Four strictly correlated electrons in a dome-shaped dot with a Gaussian core

In the continuous plane, four electrons have a density ρ that is the sum of a part ∝ exp(−r²), holding 2, and a part ∝ (1 − r²/36) for r < 6, holding 2. Pairs at distance d repel with w = 1/d. V is the least mean repulsion of any plan, a joint distribution of the 4 positions with density ρ.

Bounds on V and on integrals are rounded outwards (lower ones down, upper ones up), and percentages come from the printed numbers unless stated otherwise. The tangent's constant term is rounded down.

For a closed-form bound, project each position stereographically to a unit vector X in three dimensions, with r = 1.4 on the equator. Then 1/d = cc′/|X − X′| for c² = 2.8/(1.96 + r²). By its tangent in |X − X′|² near 1.65², 1/|X − X′| is at least 0.6864 + 0.2226 X·X′. The pair sums are squares of Σc and ΣcX less self-terms, and a mean square is at least the squared mean. With ∫ρc ≥ 3.080, ∫ρc² ≤ 2.717 and |∫ρcX| ≥ 0.56, this gives V ≥ ½[0.6864(3.080² − 2.717) + 0.2226(0.56² − 2.717)] ≥ 2.05.

Upper bounds. The mean number N(r) within r is 1, 2, … at r = 0.791, 1.47, 3.25. Cut ρ into 1600 thin annuli of equal weight, deal them into 400 equally likely configurations, optimize each one's angles and rotate it at random. Placing electrons at N(r) = t, 1 + t, 2 + t, … for 0 < t < 1 gives V ≤ 2.13588, the zigzag t, 2 − t, 2 + t, 4 − t gives 2.06902, and annealing the deal gives 2.06372 (2 s).

Lower bounds. Suppose w ≥ g = u(r) + u(r′) + Σ_{l≤L} K_l(r, r′) cos lθ at all radii and mutual angles θ, where each kernel K_l is positive semidefinite. Summed over all pairs and self-pairs, its term is a sum of squared multipole moments, which average at least those of ρ (zero for l > 0). So V ≥ 3∫ρu + ½∬ρρK₀ − ½Σ∫ρK_l(r, r). A semidefinite program finds g in 18 radial splines, and interval arithmetic checks it everywhere, lowering it slightly where needed. Gaps to the best plan are relative to its repulsion:
L | unknowns | V ≥ | gap | time | g at r = r′ = 1.5
0 | 171 | 1.85593 | 10% | 5 s | 0.333
1 | 342 | 2.06094 | 0.13% | 7 s | 0.454 + 0.140 cos θ
2 | 513 | 2.06114 | 0.13% | 8 s | 0.458 + 0.144 cos θ + 0.003 cos 2θ
3 | 684 | 2.06143 | 0.11% | 7 s | 0.457 + 0.143 cos θ + 0.002 cos 2θ
Terms of g under 0.0005 in size are left out.

So 2.06143 ≤ V ≤ 2.06372. What follows is uncertified. In the best plan, multipole fluctuations account for 39% of the unrounded gap (l = 0), 19% (l = 1), 4% (l = 2) and 5% (l = 3). The rest is any other l, w − g on the plan's pairs, and discretization.

The bound's derivative approximates the Kantorovich potential v = δV/δρ; a trap −v would balance the repulsion. The last three columns are averages over the best plan, for an electron at r and for the count within r:
r | N(r) | ρ | v − v(5) | r² × outward force | distance to nearest neighbour | count's variance
0.32 | 0.21 | 0.61 | 1.38 | 0.04 | 1.5 | 0.16
0.58 | 0.61 | 0.49 | 1.27 | 0.16 | 1.6 | 0.24
0.79 | 1.00 | 0.38 | 1.16 | 0.32 | 1.5 | 0.14
1 | 1.37 | 0.27 | 1.05 | 0.53 | 1.5 | 0.23
1.3 | 1.81 | 0.15 | 0.896 | 0.88 | 1.7 | 0.16
1.7 | 2.20 | 0.068 | 0.710 | 1.26 | 1.8 | 0.27
2.4 | 2.58 | 0.032 | 0.459 | 1.70 | 2.5 | 0.25
3.2 | 2.98 | 0.025 | 0.261 | 2.05 | 3.1 | 0.06
4 | 3.38 | 0.020 | 0.123 | 2.30 | 3.8 | 0.24
5 | 3.81 | 0.011 | 0 | 2.66 | 4.5 | 0.15

How closely the rounded series for g follow w at r = r′ = 1.5:
θ | w | L = 1 | L = 2 | L = 3
15° | 2.554 | 0.589 | 0.600 | 0.597
30° | 1.288 | 0.575 | 0.584 | 0.582
45° | 0.871 | 0.553 | 0.560 | 0.558
60° | 0.667 | 0.524 | 0.529 | 0.528
75° | 0.548 | 0.490 | 0.493 | 0.492
90° | 0.471 | 0.454 | 0.455 | 0.455
105° | 0.420 | 0.418 | 0.418 | 0.418
120° | 0.385 | 0.384 | 0.385 | 0.385
150° | 0.345 | 0.333 | 0.335 | 0.334
180° | 0.333 | 0.314 | 0.317 | 0.316

Each program's dual is a relaxed pair distribution. In any plan 4 + 2⟨Σ_{i<j} cos lθ⟩ is a mean square, but these distributions need to keep it nonnegative only for l ≤ L:
l | L = 1 | L = 2 | L = 3 | plan
1 | 0.5 | 0.5 | 0.5 | 0.5
2 | 0.5 | 0.4 | 0.7 | 0.5
3 | 8 | 6 | 7 | 7
4 | 6 | 4 | 4 | 6
5 | 3 | 2.5 | 4 | 2.1
6 | 6 | 6 | 3 | 6

Some of the plan's configurations, as radii and angles from the outermost, with their repulsion before rounding:
4.1 at 0°, 1.9 at 125°, 1.5 at 245°, 0.22 at 23°: repulsion 2.09
3.6 at 0°, 2.8 at 144°, 1.1 at 254°, 0.39 at 64°: repulsion 2.03
4.3 at 0°, 2.5 at 155°, 0.99 at 262°, 0.52 at 64°: repulsion 2.01
4.6 at 0°, 2.4 at 165°, 0.89 at 270°, 0.63 at 68°: repulsion 2.01
4.7 at 0°, 2.3 at 176°, 0.80 at 279°, 0.74 at 76°: repulsion 2.02